¹⁴⁰Sn in the f7/2–p3/2–p1/2–h9/2–f5/2 shell model with a surface delta force

¹⁴⁰Sn is modelled as eight neutrons outside an inert ¹³²Sn core, in the finite basis of the orbits 1f7/2, 2p3/2, 2p1/2, 0h9/2 and 1f5/2 at ε = 0, 0.9, 1.4, 1.6 and 2 MeV. They interact only through the surface delta force −4πA δ(Ω₁₂), with all radial integrals set to 1 and A = 0.2 MeV. Bound the ground-state energy E, the lowest of 417,633 levels.

After allowing for any numerical error, bounds are rounded outwards (lower ones down, upper ones up). Gaps come from the printed numbers.

Some diagonal elements of the interaction V, in MeV:
f7/2–f7/2, J = 0, 2, 4, 6: −0.80, −0.19, −0.09, −0.05
f7/2–p3/2, J = 2…5: −0.41, 0, −0.13, 0
f7/2–p1/2, J = 3, 4: 0, −0.18
p3/2–p3/2, J = 0, 2: −0.40, −0.08
p3/2–p1/2, J = 1, 2: 0, −0.16
p1/2–p1/2, J = 0: −0.20
Between J = 0 pairs in f7/2, p3/2, p1/2, h9/2, f5/2, V ≈ [−0.80, −0.57, −0.40, −0.89, −0.69; −0.57, −0.40, −0.28, −0.63, −0.49; −0.40, −0.28, −0.20, −0.45, −0.35; −0.89, −0.63, −0.45, −1.00, −0.77; −0.69, −0.49, −0.35, −0.77, −0.60].

Average over all determinants of (f7/2)⁸. Pair counts times means of the unrounded V are 28·(−0.114) for f7/2–f7/2. With Σε = 0, this centroid gives E ≤ −3.19.

H is the sum over 28 pairs of V + (ε₁ + ε₂)/7, whose lowest eigenvalues are at least −2.689 (J = 0), −1.844 (J = 2), −1.171 (J = 4) and −0.576 (J = 6). So E ≥ 28·(−2.689) ≥ −75.30. By Yang's bound one pair state holds at most 8·24/(2·30) = 16/5 pairs, so filling the multiplets gives E ≥ (16/5)·(−2.689) + 16·(−1.844) + (44/5)·(−1.171) ≥ −48.42.

Minimizing ⟨H⟩ over two-body density matrices that obey necessary conditions gives a lower bound. Coupled to good angular momentum, the matrix has 241 entries. D, Q and G require ⟨O†O⟩ ≥ 0 for O = aa, a†a† and a†a, and T1 and T2 require ⟨O†O + OO†⟩ ≥ 0 for a†a†a† and a†a†a, in blocks labelled by the rank of O. Where a row's optimum clearly violates a block not yet imposed, one is named.
conditions | blocks, largest size | E ≥ | gap | violated eigenvalue | time
D | 9, 11 | −75.284 | 2938% | G(1): −2.0 | 40 ms
DQ | 18, 11 | −75.284 | 2938% | G(1): −2.0 | 0.1 s
DG | 19, 20 | −5.931 | 16% | T2(9/2): −0.067 | 0.2 s
DQG | 28, 20 | −5.931 | 16% | T2(9/2): −0.067 | 0.3 s
+T1 | 40, 65 | −5.931 | 16% | T2(9/2): −0.064 | 3 s
+T2 | 53, 204 | −5.658 | 4.0% | – | 57 s
From above, Hartree–Fock (0.2 s) gives −3.199, seniority 0 (49 states, 0.1 s) gives −5.472 and diagonalization (417,633 states, 47 s) gives −5.563. So −5.658 ≤ E ≤ −5.563 MeV, with the lower bound from the +T2 row, whose own certificate isn't printed. Gaps to that upper bound are shares of 2.373 MeV, the trial state's gain below the centroid.

In the trial state, the DQG certificate's squares make up its gap of 0.368 MeV (D 64%, G 36%). Of its 10 G blocks, these matter most. Listed, from unrounded values, are the lowest eigenvalue at the DQ optimum, the MeV lost if the block is dropped, its squares' value in the trial state, and the main transitions in its leading square.
block | eigenvalue | loss | value | transitions
(1) | −1.98 | 3.5 | 0.01 | 31% h9/2→f7/2, 20% h9/2→h9/2, 11% f5/2→p3/2
(3) | −1.98 | 2.5 | 0.04 | 18% h9/2→p3/2, 12% h9/2→h9/2, 10% f5/2→p1/2
(5) | −1.98 | 0.85 | 0.02 | 19% f5/2→f5/2, 15% f5/2→h9/2, 14% h9/2→h9/2
(2) | −1.81 | 0.14 | 0.02 | 24% h9/2→f7/2, 14% f5/2→f7/2, 11% p3/2→f7/2
(4) | −1.81 | 0.13 | 0.02 | 21% h9/2→f7/2, 18% f5/2→f7/2, 13% p1/2→f7/2
(6) | −1.69 | 0.059 | 0.01 | 38% h9/2→f7/2, 36% f5/2→f7/2, 12% h9/2→p3/2
(7) | −1.98 | 0.031 | 0.01 | 40% f5/2→h9/2, 30% h9/2→h9/2, 28% h9/2→f5/2

The orbits' occupations (uncertified), and the number of pairs in the fullest J = 0 state, with I the total spin:
optimum | f7/2 | p3/2 | p1/2 | h9/2 | f5/2 | pairs | ⟨I²⟩
DQ | 2.64 | 1.10 | 0.50 | 2.41 | 1.35 | 28.00 | −705.4
DQG | 5.74 | 0.77 | 0.22 | 0.88 | 0.40 | 2.17 | 0.1
+T1 | 5.74 | 0.77 | 0.21 | 0.88 | 0.40 | 2.18 | 0.1
+T2 | 5.61 | 0.87 | 0.23 | 0.91 | 0.38 | 2.26 | 0.8
Hartree–Fock | 8.00 | 0 | 0 | 0 | 0 | 1.00 | 0
seniority 0 | 5.30 | 0.94 | 0.26 | 1.06 | 0.44 | 2.51 | 0
diagonalization | 5.52 | 0.90 | 0.23 | 0.95 | 0.40 | 2.36 | 0.0

With ⟨H⟩ ≤ −5.56 added, the last rung proves that the lowest state has, on average, 4.87 to 6.34 nucleons in f7/2, 0.43 to 1.37 in p3/2, 0.05 to 0.50 in p1/2, 0.50 to 1.40 in h9/2 and 0.16 to 0.68 in f5/2. So f7/2 holds at least 1.66 fewer than the 8 of simple filling.